A particle in a heptomino

· · · A
B C D E
F · · ·
G · · ·

A to G are unit squares. Bound the lowest eigenvalue λ of the continuum −∇² in the lettered region, with ψ = 0 on its walls. How is the kinetic energy shared between the directions?

Bounds, including the ranges in percent, are rounded outwards (lower ones down, upper ones up). Gaps and those ranges come from the printed bounds.

Enlarging the region lowers λ, so the enclosing 4×4 box gives λ ≥ π²(1/16 + 1/16) ≥ 1.233. Rounding it into a disc of the same area 7 also lowers it (Faber–Krahn), so λ ≥ 2.4048²π/7 ≥ 2.595. Along a wall-to-wall chord of length ℓ, the kinetic energy is at least π²/ℓ² per unit probability. Summed over the axis-parallel chords through a point, 1/ℓ² is 1/16 + 1/9 = 25/144 in B; 1/16 + 1/4 = 5/16 in E; 1/16 + 1 = 17/16 in C and D; 1/9 + 1 = 10/9 in F and G; 1/4 + 1 = 5/4 in A. So λ ≥ 25π²/144 ≥ 1.713.

The inscribed 4×1 rectangle BCDE gives λ ≤ 17π²/16 ≤ 10.49. A better trial state mixes the normalized ground states of three rectangles, each extended by zero: u₁ on BCDE (4×1, level 10.49), u₂ on BFG (1×3, level 10.97) and u₃ on AE (1×2, level 12.34). Where they overlap, (∫uᵢuⱼ, ∫∇uᵢ·∇uⱼ) is (0.0859, 0.148) for u₁u₂; (0.144, 0.445) for u₁u₃. These are rounded to the safe side, and ψ = 5u₁ + 3u₂ + 2u₃ has ∫ψ² ≥ 43.457 and ∫|∇ψ|² ≤ 423.68, so λ ≤ 9.750.

Hersch's method gives each shared edge its own number p, and adds p∫ψ² over that edge to the energy on one side and −p∫ψ² on the other, which changes nothing in total. Each square then separates into intervals with these Robin coefficients at their ends (∞ at walls), and λ is at least the lowest square's level. The table gives each interval's two coefficients and its ground state, with rounded constants and coordinates measured within the square, and adds up the exact levels, each rounded down.

square | x ends: ground state | y ends: ground state | level ≥
A | (∞, ∞): sin(πx) | (−1.4, ∞): sinh(1.14(1−y)) | 9.86 − 1.31 = 8.55
B | (∞, 1): sin(2.03x) | (1.2, ∞): sin(2.09(1−y)) | 4.11 + 4.37 = 8.48
C | (−1, 0.2): cosh(1.15(1−x) + 0.18) | (∞, ∞): sin(πy) | −1.33 + 9.86 = 8.53
D | (−0.2, −0.9): cosh(1.18x − 0.17) | (∞, ∞): sin(πy) | −1.39 + 9.86 = 8.47
E | (0.9, ∞): sin(1.99(1−x)) | (∞, 1.4): sin(2.15y) | 3.97 + 4.61 = 8.58
F | (∞, ∞): sin(πx) | (1.4, −1.2): sinh(1.18y + 1.2) | 9.86 − 1.40 = 8.46
G | (∞, ∞): sin(πx) | (∞, −1.4): sinh(1.14y) | 9.86 − 1.31 = 8.55

Hence λ ≥ 8.46, set by F. Subdividing tightens this. Each row below uses the optimal p on its grid for the lower bound, and Rayleigh–Ritz with piecewise biquadratic functions for the upper one. Graded parts grow as 1:3:5:… from both ends.

parts per side | numbers p | functions | lower | upper | gap/upper | time
1 | 6 | 13 | 8.51 | 9.36 | 9.1% | 7 ms
2 equal | 40 | 81 | 8.70 | 9.22 | 5.6% | 10 ms
4 equal | 192 | 385 | 8.91 | 9.15 | 2.6% | 30 ms
8 equal | 832 | 1665 | 9.02 | 9.13 | 1.2% | 90 ms
8 graded | 832 | 1665 | 9.070 | 9.121 | 0.56% | 90 ms
16 graded | 3456 | 6913 | 9.104 | 9.119 | 0.16% | 0.3 s

The certificate's 8.46 closes 90% of the gap between Faber–Krahn's 2.595 and the upper bound 9.119.

Let T be the ground state's kinetic energy along the x axis. Multiplying that term by t is the same as dividing lengths along the axis by √t, and the new level is at most 9.119 + (t − 1)T.

t | lower | upper | hence
0.25 | 3.4798 | 3.4826 | T ≤ 7.52
0.64 | 6.896 | 6.910 | T ≤ 6.18
0.81 | 8.135 | 8.155 | T ≤ 5.18
1.21 | 9.651 | 9.674 | T ≥ 2.53
1.44 | 10.019 | 10.039 | T ≥ 2.04
4 | 12.043 | 12.054 | T ≥ 0.974

With 9.104 ≤ λ ≤ 9.119, T is 27% to 57% of λ along x (the best trial state has 39.6%).